Delsarte–Yudin and Cohn–Woo three-point bounds for 32 particles on the sphere S³ with the Yukawa repulsion exp(−4r)/r

N = 32 classical particles lie on the unit sphere in ℝ⁴, and r is the chord between two. The energy E sums exp(−4r)/r over all 496 pairs, and E₀ is its minimum.

Bounds are rounded outwards (lower ones down, upper ones up). The percentages that pairs and triples leave or close come from the printed bounds.

Write exp(−4r)/r as f(t), with t = x·y = 1 − r²/2. The zonal polynomials of S³ are P₁ = t, P₂ = (4t² − 1)/3, P₃ = 2t³ − t, P₄ = (16t⁴ − 12t² + 1)/5, P₅ = (16t⁵ − 16t³ + 3t)/3, P₆ = (64t⁶ − 80t⁴ + 24t² − 1)/7, … By the addition theorem, each structure factor S_k = 1 + (1/16) Σ_pairs P_k(t) is a sum of squares. For h = Σ c_k P_k,
E = 512 c₀ − 16 h(1) + Σ_pairs (f − h) + 16 Σ_(k≥1) c_k S_k,
so E₀ ≥ 512 c₀ − 16 h(1) if h ≤ f and c₁, c₂, … ≥ 0.

Where should h touch f? The uniform moments are ⟨t^j⟩ = 0, 1/4, 0, 1/8, 0, 5/64, 0, … If S₁ to S_m vanished, a particle's 31 partners would have Σ t^j = 32⟨t^j⟩ − 1 = −1, 7, −1, 3, −1, 3/2, −1, … up to j = m. Rule m, the Gauss or Radau quadrature for these sums, puts w partners at each root t of a polynomial. As f's derivatives are nonnegative, its Hermite interpolant there is an h ≤ f. Each has c_k ≥ 0, and proves E₀ ≥ 16 Σ w f. The last column is the rule's own 1 + Σ w P_(m+1)(t), which no real configuration can make negative. All entries are calculated from the unrounded t and w.
m | polynomial | t (w) | f(t) | lower bound | S_(m+1)
1 | 31t + 1 | −1/31 (31) | 0.002221 | 1.10 | −9.3
2 | (t + 1)(5t − 1) | −1 (6), 1/5 (25) | 0.0001677, 0.005018 | 2.02 | −9.6
3 | 9t² + t − 2 | −0.530 (14.74), 0.419 (16.26) | 0.0005225, 0.01245 | 3.36 | −4.3
4 | (t + 1)(6t² − t − 1) | −1 (2), −1/3 (16.2), 1/2 (12.8) | 0.0001677, 0.0008917, 0.01832 | 3.987 | −3.6
5 | 18t³ + 6t² − 7t − 1 | −0.752 (6.36), −0.134 (14.33), 0.553 (10.31) | 0.0002990, 0.001609, 0.02403 | 4.362 | −0.51
6 | (t + 1)(24t³ + 6t² − 9t − 1) | −1 (0.4), −0.700 (6.76), −0.107 (13.77), 0.557 (10.06) | 0.0001677, 0.0003393, 0.001749, 0.02464 | 4.390 | 3.3
At m = 7, 8t⁴ + 40t³ + 9t² − 15t − 2 has a root outside (−1, 1). Rule 6 has S₈ = 3.9, S₉ = −2.0, S₁₀ = 0.38, S₁₁ = 1.1, S₁₂ = 1.2. Imposing S_k ≥ 0 up to k = 22 gives 4.4053.

For an explicit h of degree 5, round the nodes to −0.75, −0.75, −0.15, −0.15, 0.55, 0.55 (doubled where h is tangent). Calculated unrounded and shown to 6 decimals, f's divided differences are
order 0: 0.000301, 0.000301, 0.00153, 0.00153, 0.023705, 0.023705
order 1: 0.000729, 0.002048, 0.004699, 0.03168, 0.12629
order 2: 0.002199, 0.004418, 0.038543, 0.135158
order 3: 0.003698, 0.02625, 0.13802
order 4: 0.017347, 0.085977
order 5: 0.052792
h = 0.000301 + 0.000729(t + 0.75) + 0.002199(t + 0.75)² + 0.003698(t + 0.75)²(t + 0.15) + 0.017347(t + 0.75)²(t + 0.15)² + 0.052792(t + 0.75)²(t + 0.15)²(t − 0.55)
= 0.002248 + 0.005242t + 0.006895t² + 0.037299t³ + 0.083338t⁴ + 0.052792t⁵
= 0.014389 + 0.040389 P₁ + 0.052048 P₂ + 0.045046 P₃ + 0.026043 P₄ + 0.009899 P₅.
Here f − h = (t + 0.75)²(t + 0.15)²(t − 0.55)² f⁽⁶⁾(ξ)/720 ≥ 0, h(1) = 0.187814 and E₀ ≥ 4.36.

Could real particles follow rule 6? Call its shells A, B, C, D. The polynomials ℓ_a = Σ ℓ_ak P_k that are 1 on shell a and 0 on the others are −0.05 − 0.3 P₁ − 0.45 P₂ − 1.2 P₃, 0.3483 − 0.0444 P₁ + 1.8428 P₂ + 2.2355 P₃, 0.2967 − 0.7184 P₁ − 2.4352 P₂ − 1.42 P₃, 0.405 + 1.0628 P₁ + 1.0424 P₂ + 0.3845 P₃. Sums of their products would be uniform averages, so a pair in shell c, at t, would carry 32 Σ ℓ_ak ℓ_bk P_k(t)/n_k − ℓ_a(1)δ_bc − ℓ_b(1)δ_ac triangles with the other sides a and b, where n_k = 1, 4, 9, 16 counts harmonics. The table uses the unrounded t and ℓ, and takes each triangle on one of its sides.
ab on c | Gram determinant | count
AA on A | −4 | 1.2
AB on A | −2.892 | −2.629
AC on A | −1.225 | 2.566
AD on A | −0.196 | −1.737
BB on A | −1.963 | 5.946
BC on A | −0.652 | −6.555
BD on A | −0.021 | 10.002
CC on A | −0.046 | 15.74
CD on A | −0.203 | 2.02
DD on A | −1.242 | −0.221
BB on B | −1.159 | −0.888
BC on B | −0.097 | 2.203
BD on B | 0.255 | 4.097
CC on B | 0.471 | 6.743
CD on B | 0.271 | 5.214
DD on B | −0.547 | 0.162
CC on C | 0.963 | 4.644
CD on C | 0.679 | 4.36
DD on C | 0.301 | 3.085
DD on D | 0.415 | 4.743
The count is negative for AB on A, AD on A, BC on A, DD on A and BB on B. The count is positive, although a negative determinant forbids the triangle, for AA on A, AC on A, BB on A, BD on A, CC on A, CD on A, BC on B and DD on B.

For three distinct particles x, y, z let u = x·y, v = x·z, p = y·z − uv and q = (1 − u²)(1 − v²). The zonal polynomials of the azimuths about x become Q₀ = 1, Q₁ = p, Q₂ = (3p² − q)/2, Q₃ = (5p³ − 3pq)/2, Q₄ = (35p⁴ − 30p²q + 3q²)/8, Q₅ = (63p⁵ − 70p³q + 15pq²)/8, … Averaged over triples, M_k[i, j] = 30⟨u^i v^j Q_k⟩ + ⟨u^(i+j) (1 − u²)^k⟩ is positive semidefinite, by the same addition theorem, and the Gram determinant requires q ≥ p². A semidefinite program adds this up to total degree D, and interval arithmetic verifies its bound.
D | moments | nearest shells t (w) with w > 0.06, uncertified | lower bound | seconds
12 | 101 | …, −0.52 (2.4), −0.25 (5.1), −0.03 (8.9), 0.54 (4.8), 0.57 (5.1) | 4.4106 | 1.1
14 | 146 | …, −0.27 (6.9), −0.03 (7.3), 0.16 (1.2), 0.56 (8.6), 0.61 (1) | 4.4275 | 2.4
16 | 203 | …, −0.16 (8.2), 0.07 (4.5), 0.37 (0.4), 0.57 (9), 0.63 (0.3) | 4.4347 | 14

The best of 1000 numerical descents has, numerically, 7 kinds of site, with t from −0.93 to 0.628. Its verified energy gives 4.4347 ≤ E₀ ≤ 4.5044. Pairs alone leave 2.2% of the upper bound. Triples close 5.3% of that at D = 12, 22.4% at D = 14 and 29.7% at D = 16, leaving 1.5%.

At D = 14 the gain over pairs (uncertified) falls to 24% without M₁, 59% without M₂, 51% without M₃, 95% without M₄ and 78% without M₅. It stays above 95% without any one of q ≥ p² and M₀. These tests don't cover the other constraints. At D = 16, S₁ to S₁₀ are 0, 0, 0, 0.0019, 0.0011, 0.20, 3.6, 1.9, 0.22, 0.32 in the relaxed optimum (where 0 means under 10⁻⁴) and 1.7×10⁻⁵, 0.00040, 0.0093, 0.013, 0.036, 0.41, 3.3, 1.7, 0.27, 0.72 in the trial. On the trial, the certificate's slack comes from penalized triangles (43%), M₄ (18%), M₅ (9%), M₂ (9%), M₃ (9%), M₁ (8%) and smaller terms (4%). No pair's slack can exceed the gap, so interval bounds on it show that a ground state has every r ≥ 0.42.